Testing the harmonic approximation for a sextic potential in three dimensions

(a) A particle in three dimensions has H = −∇² + V with V = r⁶/2 + r⁴/2 + 4r² (ħ²/2m = 1). E₀ is its lowest energy. Let C be the estimate of E₀ from the harmonic approximation at the minimum of V. Prove or refute the claim E₀ ≥ C.
(b) As in (a), with V = r⁶/2 + r⁴ + 4r².
(c) As in (a), with V = r⁶/2 + 4r⁴ + 4r².

Bounds are rounded outwards (lower ones down, upper ones up). Gaps and percentages come from the rounded numbers as printed.

(a) The ground state has no node, so work among radial states. Here ∇²ψ = ψ″ + 2ψ′/r, with weight r².

V is least at r = 0, where V ≈ 4r², a 3-dimensional oscillator. So C = 3·2 = 6.

For real W(r), integrating ‖ψ′ + Wψ‖² by parts gives H = A†A + U, with A = d/dr + W and U = V + div W − W², where div W = W′ + 2W/r (it is enough to treat ψ that vanish near r = 0). As A†A ≥ 0, E₀ ≥ inf U, and a number lies under U if the difference can be written with no negative term. With W = ar, U = r⁶/2 + r⁴/2 + (4 − a²)r² + 3a, and inf U is largest near a = 2.30. For W = 5r/2,
  div W = 15/2 and W² = 25r²/4
  U = r⁶/2 + r⁴/2 − 9r²/4 + 15/2
  U − 49/8 = r⁶/2 + r⁴/2 − 9r²/4 + 11/8 = (r² − 1)²(r²/2 + 11/8) + r⁴/8 ≥ 0
so E₀ ≥ 49/8 = 6.125. That exceeds C, so the claim is true here.

Upper bound. The mean energy of any trial state is at least E₀. The state ψ = e^(−ar²/2) has ⟨rⁿ⁺²⟩/⟨rⁿ⟩ = (n + 3)/(2a), and kinetic energy 3a/2. So ⟨H⟩ = 3a/2 + 105/(16a³) + 15/(8a²) + 6/a, which has a minimum near a = 2.62, and a = 5/2 gives E₀ ≤ 15/4 + 21/50 + 3/10 + 12/5 = 687/100 = 6.87.

A more flexible state does better. Take ψ = (1 + 2r²/3)φ with φ = e^(−7r²/4), so that ψ′/φ = −7r³/3 − 13r/6. Averaging over the normalized φ², ⟨rⁿ⁺²⟩/⟨rⁿ⟩ = (n + 3)/7, so ⟨r²⟩ = 3/7, ⟨r⁴⟩ = 15/49, ⟨r⁶⟩ = 15/49, ⟨r⁸⟩ = 135/343 and ⟨r¹⁰⟩ = 1485/2401. Then
  norm = ⟨4r⁴/9 + 4r²/3 + 1⟩ = 20/147 + 4/7 + 1 = 251/147
  kinetic = ⟨49r⁶/9 + 91r⁴/9 + 169r²/36⟩ = 5/3 + 65/21 + 169/84 = 569/84
  potential = ⟨2r¹⁰/9 + 8r⁸/9 + 53r⁶/18 + 35r⁴/6 + 4r²⟩ = 330/2401 + 120/343 + 265/294 + 25/14 + 12/7 = 35213/7203
and E₀ ≤ (569/84 + 35213/7203)/(251/147) < 6.8303.

So 6.1250 ≤ E₀ ≤ 6.8303, a gap of 10% of the zero-point energy. Numerically (uncertified) E₀ ≈ 6.82372. On the same scale the lower bound misses it by 10%, and the upper bounds 6.8700 and 6.8303 by 0.68% and 0.096%. C = 6 lies below the numerical E₀ by 12% of that scale.

(b) V is least at r = 0, where V ≈ 4r², a 3-dimensional oscillator. So C = 3·2 = 6.

With W = ar, U = r⁶/2 + r⁴ + (4 − a²)r² + 3a, and inf U is largest near a = 2.41. For W = 5r/2,
  div W = 15/2 and W² = 25r²/4
  U = r⁶/2 + r⁴ − 9r²/4 + 15/2
  U − 13/2 = r⁶/2 + r⁴ − 9r²/4 + 1 = (r² − 3/4)²(r²/2 + 7/4) + 3r²/32 + 1/64 ≥ 0
so E₀ ≥ 13/2 = 6.5. That exceeds C, so the claim is true here.

Upper bound. The state ψ = e^(−ar²/2) has ⟨rⁿ⁺²⟩/⟨rⁿ⟩ = (n + 3)/(2a), and kinetic energy 3a/2. So ⟨H⟩ = 3a/2 + 105/(16a³) + 15/(4a²) + 6/a, which has a minimum near a = 2.75, and a = 8/3 gives E₀ ≤ 4 + 2835/8192 + 135/256 + 9/4 = 58355/8192 < 7.124.

A more flexible state does better. Take ψ = (1 + 3r²/4)φ with φ = e^(−15r²/8), so that ψ′/φ = −45r³/16 − 9r/4. Averaging over the normalized φ², ⟨rⁿ⁺²⟩/⟨rⁿ⟩ = 2(n + 3)/15, so ⟨r²⟩ = 2/5, ⟨r⁴⟩ = 4/15, ⟨r⁶⟩ = 56/225, ⟨r⁸⟩ = 112/375 and ⟨r¹⁰⟩ = 2464/5625. Then
  norm = ⟨9r⁴/16 + 3r²/2 + 1⟩ = 3/20 + 3/5 + 1 = 7/4
  kinetic = ⟨2025r⁶/256 + 405r⁴/32 + 81r²/16⟩ = 63/32 + 27/8 + 81/40 = 1179/160
  potential = ⟨9r¹⁰/32 + 21r⁸/16 + 17r⁶/4 + 7r⁴ + 4r²⟩ = 77/625 + 49/125 + 238/225 + 28/15 + 8/5 = 28348/5625
and E₀ ≤ (1179/160 + 28348/5625)/(7/4) < 7.091.

So 6.500 ≤ E₀ ≤ 7.091, a gap of 8.3% of the zero-point energy. Numerically (uncertified) E₀ ≈ 7.0813. On the same scale the lower bound misses it by 8.2%, and the upper bounds 7.124 and 7.091 by 0.60% and 0.14%. C = 6 lies below the numerical E₀ by 15% of that scale.

(c) V is least at r = 0, where V ≈ 4r², a 3-dimensional oscillator. So C = 3·2 = 6.

With W = ar, U = r⁶/2 + 4r⁴ + (4 − a²)r² + 3a, and inf U is largest near a = 2.92. For W = 3r,
  div W = 9 and W² = 9r²
  U = r⁶/2 + 4r⁴ − 5r² + 9
  U − 22/3 = r⁶/2 + 4r⁴ − 5r² + 5/3 = (15/4)(r² − 2/3)² + r⁶/2 + r⁴/4 ≥ 0
so E₀ ≥ 22/3 > 7.333. That exceeds C, so the claim is true here.

Upper bound. The state ψ = e^(−ar²/2) has ⟨rⁿ⁺²⟩/⟨rⁿ⟩ = (n + 3)/(2a), and kinetic energy 3a/2. So ⟨H⟩ = 3a/2 + 105/(16a³) + 15/a² + 6/a, which has a minimum near a = 3.34, and a = 7/2 gives E₀ ≤ 21/4 + 15/98 + 60/49 + 12/7 = 1635/196 < 8.342.

A more flexible state does better. Take ψ = (1 + r²)φ with φ = e^(−9r²/4), so that ψ′/φ = −9r³/2 − 5r/2. Averaging over the normalized φ², ⟨rⁿ⁺²⟩/⟨rⁿ⟩ = (n + 3)/9, so ⟨r²⟩ = 1/3, ⟨r⁴⟩ = 5/27, ⟨r⁶⟩ = 35/243, ⟨r⁸⟩ = 35/243 and ⟨r¹⁰⟩ = 385/2187. Then
  norm = ⟨r⁴ + 2r² + 1⟩ = 5/27 + 2/3 + 1 = 50/27
  kinetic = ⟨81r⁶/4 + 45r⁴/2 + 25r²/4⟩ = 35/12 + 25/6 + 25/12 = 55/6
  potential = ⟨r¹⁰/2 + 5r⁸ + 25r⁶/2 + 12r⁴ + 4r²⟩ = 385/4374 + 175/243 + 875/486 + 20/9 + 4/3 = 13481/2187
and E₀ ≤ (55/6 + 13481/2187)/(50/27) = 67057/8100 < 8.279.

So 7.333 ≤ E₀ ≤ 8.279, a gap of 11% of the zero-point energy. Numerically (uncertified) E₀ ≈ 8.2745. On the same scale the lower bound misses it by 11%, and the upper bounds 8.342 and 8.279 by 0.82% and 0.054%. C = 6 lies below the numerical E₀ by 27% of that scale.